Order of two Bloch levels at k = (0, 1/2, 1) in a rhombohedral lattice with space group R3̄c

A particle in the infinite continuum has H = −∇² + V, with

V = 0.8 C₁ − 0.6 C₂ − 0.8 C₃
C₁ = cos(x − 2z) + cos(y + 2z) + cos(x − y + 2z)
C₂ = cos(2x − y) + cos(x − 2y) + cos(x + y)
C₃ = [sin(2x − y) − sin(x − 2y) − sin(x + y)] sin 3z

The coordinates are the phases bᵢ·r of the conventional cell's reciprocal basis, so ∇² = ∂x² + ∂x∂y + ∂y² + 0.25∂z², with energies in units of ħ²b₁²/2m. Reciprocal vectors G = (h, j, l) have integer entries with j + l − h divisible by 3, and |G|² = h² + hj + j² + 0.25l².

At Bloch vector k = (0, 1/2, 1), sector A is odd under (x, y, z) → (−x + y, y, z + π) and (−x, −y, −z). Sector B is even under (−x, −y, −z), and odd under (x − y, −y, −z + π). Bound their lowest levels, E_A and E_B, and Δ = E_B − E_A.

Bounds are rounded outwards (lower ones down, upper ones up), and each term in a sum's upper bound is rounded up. Percentages and bounds on Δ come from the printed numbers.

Term by term V ≥ −(0.8×3 + 0.6×3 + 0.8×3) = −6.6, and subdividing the cell proves V ≥ v = −4.21.

Sector A has symmetrized waves of kinetic energy 0.5, 0.75, 2, …, of which twelve are needed.

function | kinetic energy t | mean square
f₁ = sin(y/2 + z) | 0.5 | 1/2
f₂ = sin(x − 3y/2 + z) − sin(x + y/2 − z) | 2 | 1
f₃ = sin(x − 3y/2 − 2z) + sin(x + y/2 + 2z) | 2.75 | 1
f₄ = cos(x − y/2) sin 3z | 3 | 1/4
f₅ = sin(2x − 3y/2 − z) − sin(2x − y/2 + z) | 3.5 | 1
f₆ = sin(2x − 3y/2 + 2z) + sin(2x − y/2 − 2z) | 4.25 | 1
f₇ = sin(3y/2 + 3z) | 4.5 | 1/2
f₈ = sin(x − 5y/2 − z) − sin(x + 3y/2 + z) | 5 | 1
f₉ = sin(x − 5y/2 + 2z) + sin(x + 3y/2 − 2z) | 5.75 | 1
f₁₀ = sin(x − 3y/2 + 4z) + sin(x + y/2 − 4z) | 5.75 | 1
f₁₁ = sin(2x − 3y/2 − 4z) + sin(2x − y/2 + 4z) | 7.25 | 1
f₁₂ = sin(x − 5y/2 − 4z) + sin(x + 3y/2 + 4z) | 8.75 | 1

C₁f₁ = −(1/2) f₁ − (1/2) f₂ + f₄ + (1/2) f₇
C₂f₁ = (1/2) f₂ − (1/2) f₅ − (1/2) f₈
C₃f₁ = −(1/4) f₃ + (1/4) f₆ − (1/4) f₉ + (1/4) f₁₀ − (1/4) f₁₁ + (1/4) f₁₂
Vf₁ = −0.4 f₁ − 0.7 f₂ + 0.2 f₃ + 0.8 f₄ + 0.3 f₅ − 0.2 f₆ + 0.4 f₇ + 0.3 f₈ + 0.2 f₉ − 0.2 f₁₀ + 0.2 f₁₁ − 0.2 f₁₂

So f₁ has energy θ = 0.5 − 0.4 = 0.1, and squared couplings (after normalization) w₂ = 0.7²×2 = 0.98, w₃ = 0.2²×2 = 0.08, w₄ = 0.8²/2 = 0.32, w₅ = 0.3²×2 = 0.18, w₆ = 0.2²×2 = 0.08, w₇ = 0.4² = 0.16, w₈ = 0.3²×2 = 0.18, w₉ = 0.2²×2 = 0.08, w₁₀ = 0.2²×2 = 0.08, w₁₁ = 0.2²×2 = 0.08 and w₁₂ = 0.2²×2 = 0.08. W = V − v is nonnegative with mean 3.81 in f₁, so Cauchy–Schwarz gives W ≥ |Wf₁⟩⟨Wf₁|/⟨f₁, Wf₁⟩ (Aronszajn). This rank-one term lifts the lowest level of −∇² + v from −3.71 to at least E, for any E between that and the next level, −3.46, at which Σ w/(t + v − E) ≤ 3.81²/(E + 3.71) − 3.81. At E = −3.47 the left side is 0.98/1.26 + 0.08/2.01 + 0.32/2.26 + 0.18/2.76 + 0.08/3.51 + 0.16/3.76 + 0.18/4.26 + 0.16/5.01 + 0.08/6.51 + 0.08/8.01 ≤ 0.778 + 0.040 + 0.142 + 0.066 + 0.023 + 0.043 + 0.043 + 0.032 + 0.013 + 0.010 = 1.190 and the right is at least 56.673, so E_A ≥ −3.47. V averages −0.3 in f₂, so f₁ + u f₂ has energy (0.1 − 2.8 u + 3.4 u²)/(1 + 2 u²), and u = 0.34 gives E_A ≤ −0.37.

Sector B starts at t = 0.5, 2, 2.75, …, of which twelve are needed.

function | t | mean square
g₁ = cos(y/2 + z) | 0.5 | 1/2
g₂ = cos(x − 3y/2 + z) + cos(x + y/2 − z) | 2 | 1
g₃ = cos(x − 3y/2 − 2z) − cos(x + y/2 + 2z) | 2.75 | 1
g₄ = cos(x − y/2) cos 3z | 3 | 1/4
g₅ = cos(2x − 3y/2 − z) + cos(2x − y/2 + z) | 3.5 | 1
g₆ = cos(2x − 3y/2 + 2z) − cos(2x − y/2 − 2z) | 4.25 | 1
g₇ = cos(3y/2 + 3z) | 4.5 | 1/2
g₈ = cos(x − 5y/2 − z) + cos(x + 3y/2 + z) | 5 | 1
g₉ = cos(x − 5y/2 + 2z) − cos(x + 3y/2 − 2z) | 5.75 | 1
g₁₀ = cos(x − 3y/2 + 4z) − cos(x + y/2 − 4z) | 5.75 | 1
g₁₁ = cos(2x − 3y/2 − 4z) − cos(2x − y/2 + 4z) | 7.25 | 1
g₁₂ = cos(x − 5y/2 − 4z) − cos(x + 3y/2 + 4z) | 8.75 | 1

C₁g₁ = (1/2) g₁ + (1/2) g₂ + g₄ + (1/2) g₇
C₂g₁ = (1/2) g₂ + (1/2) g₅ + (1/2) g₈
C₃g₁ = −(1/4) g₃ − (1/4) g₆ + (1/4) g₉ + (1/4) g₁₀ + (1/4) g₁₁ − (1/4) g₁₂
Vg₁ = 0.4 g₁ + 0.1 g₂ + 0.2 g₃ + 0.8 g₄ − 0.3 g₅ + 0.2 g₆ + 0.4 g₇ − 0.3 g₈ − 0.2 g₉ − 0.2 g₁₀ − 0.2 g₁₁ + 0.2 g₁₂

Here θ = 0.5 + 0.4 = 0.9, and w₂ = 0.1²×2 = 0.02, w₃ = 0.2²×2 = 0.08, w₄ = 0.8²/2 = 0.32, w₅ = 0.3²×2 = 0.18, w₆ = 0.2²×2 = 0.08, w₇ = 0.4² = 0.16, w₈ = 0.3²×2 = 0.18, w₉ = 0.2²×2 = 0.08, w₁₀ = 0.2²×2 = 0.08, w₁₁ = 0.2²×2 = 0.08 and w₁₂ = 0.2²×2 = 0.08. Now W has mean 4.61, and E = −2.22 lies between −3.71 and −2.21. The sum is 0.02/0.01 + 0.08/0.76 + 0.32/1.01 + 0.18/1.51 + 0.08/2.26 + 0.16/2.51 + 0.18/3.01 + 0.16/3.76 + 0.08/5.26 + 0.08/6.76 ≤ 2.000 + 0.106 + 0.317 + 0.120 + 0.036 + 0.064 + 0.060 + 0.043 + 0.016 + 0.012 = 2.774, against 4.61²/1.49 − 4.61 ≥ 9.653, so E_B ≥ −2.22. V averages −0.3 in g₄, so g₁ + u g₄ has energy (0.9 + 0.8 u + 1.35 u²)/(1 + 0.5 u²), and u = −0.41 gives E_B ≤ 0.74.

So far −1.85 ≤ Δ ≤ 4.21, which leaves the order open. Now let P project on a sector's n functions of least kinetic energy, listed above or not. Ritz's upper bound ignores the rest. Schur's lower bound keeps the couplings to them, but lowers V to −4.21 among them. Aronszajn's lowers W = V + 4.21 ≥ 0 to WP(PWP)⁻¹PW, and also bounds the second level, which Temple's inequality needs.

sector | n | Ritz (upper) | Schur | Aronszajn | Temple | (upper − best lower)/splitting | time
A | 1 | 0.10 | −3.47 | −3.47 | no bound | 275% | 4 ms
A | 3 | −0.37 | −1.87 | −1.62 | no bound | 96% | 6 ms
A | 7 | −0.68 | −1.20 | −1.09 | −2.21 | 32% | 5 ms
A | 16 | −0.835 | −0.921 | −0.911 | −1.143 | 5.8% | 6 ms
A | 39 | −0.8856 | −0.8882 | −0.8881 | −0.9058 | 0.19% | 11 ms
A | 87 | −0.887500 | −0.887546 | −0.887545 | −0.888161 | 0.0035% | 24 ms
A | 193 | −0.88753898 | −0.88753907 | −0.88753907 | −0.88754109 | 6.9×10⁻⁶% | 93 ms
B | 1 | 0.90 | −2.22 | −2.22 | no bound | 240% | 5 ms
B | 3 | 0.84 | −1.43 | −1.31 | no bound | 165% | 5 ms
B | 8 | 0.55 | −0.05 | 0.05 | −2.17 | 38% | 5 ms
B | 19 | 0.431 | 0.399 | 0.400 | 0.185 | 2.4% | 7 ms
B | 44 | 0.4138 | 0.4122 | 0.4122 | 0.3893 | 0.12% | 11 ms
B | 99 | 0.412606 | 0.412590 | 0.412590 | 0.412136 | 0.0012% | 29 ms

Hence 1.30012898 ≤ Δ ≤ 1.30014507, and A is lower. Among all the levels at this k (uncertified), E_A is band 1 and E_B is band 3.

First-order perturbation theory gives Δ = 0.8. Second order gives 0.1 − 0.98/1.5 − 0.08/2.25 − 0.32/2.5 − 0.18/3 − 0.08/3.75 − 0.16/4 − 0.18/4.5 − 0.16/5.25 − 0.08/6.75 − 0.08/8.25 ≈ −0.930 for A, which is provably too low, by about 3.3% of |Δ|. For B it gives 0.9 − 0.02/1.5 − 0.08/2.25 − 0.32/2.5 − 0.18/3 − 0.08/3.75 − 0.16/4 − 0.18/4.5 − 0.16/5.25 − 0.08/6.75 − 0.08/8.25 ≈ 0.510, which is provably too high, by about 7.5% of |Δ|.

Against E_A ≈ −0.888, at n = 7 the Ritz value, −0.683, is 0.205 too high and the Schur bound, −1.196, is 0.308 too low. The omitted part of the state has mean kinetic energy 5.5 and mean potential −1.3 (uncertified), where the bound assumes −4.21. Giving every omitted function the least of their kinetic energies, 4.5, makes the Schur bound −1.394, which multiplies its error by 1.6. Using the floor −6.6 instead makes the Schur bound −2.497, which multiplies its error by 5.2.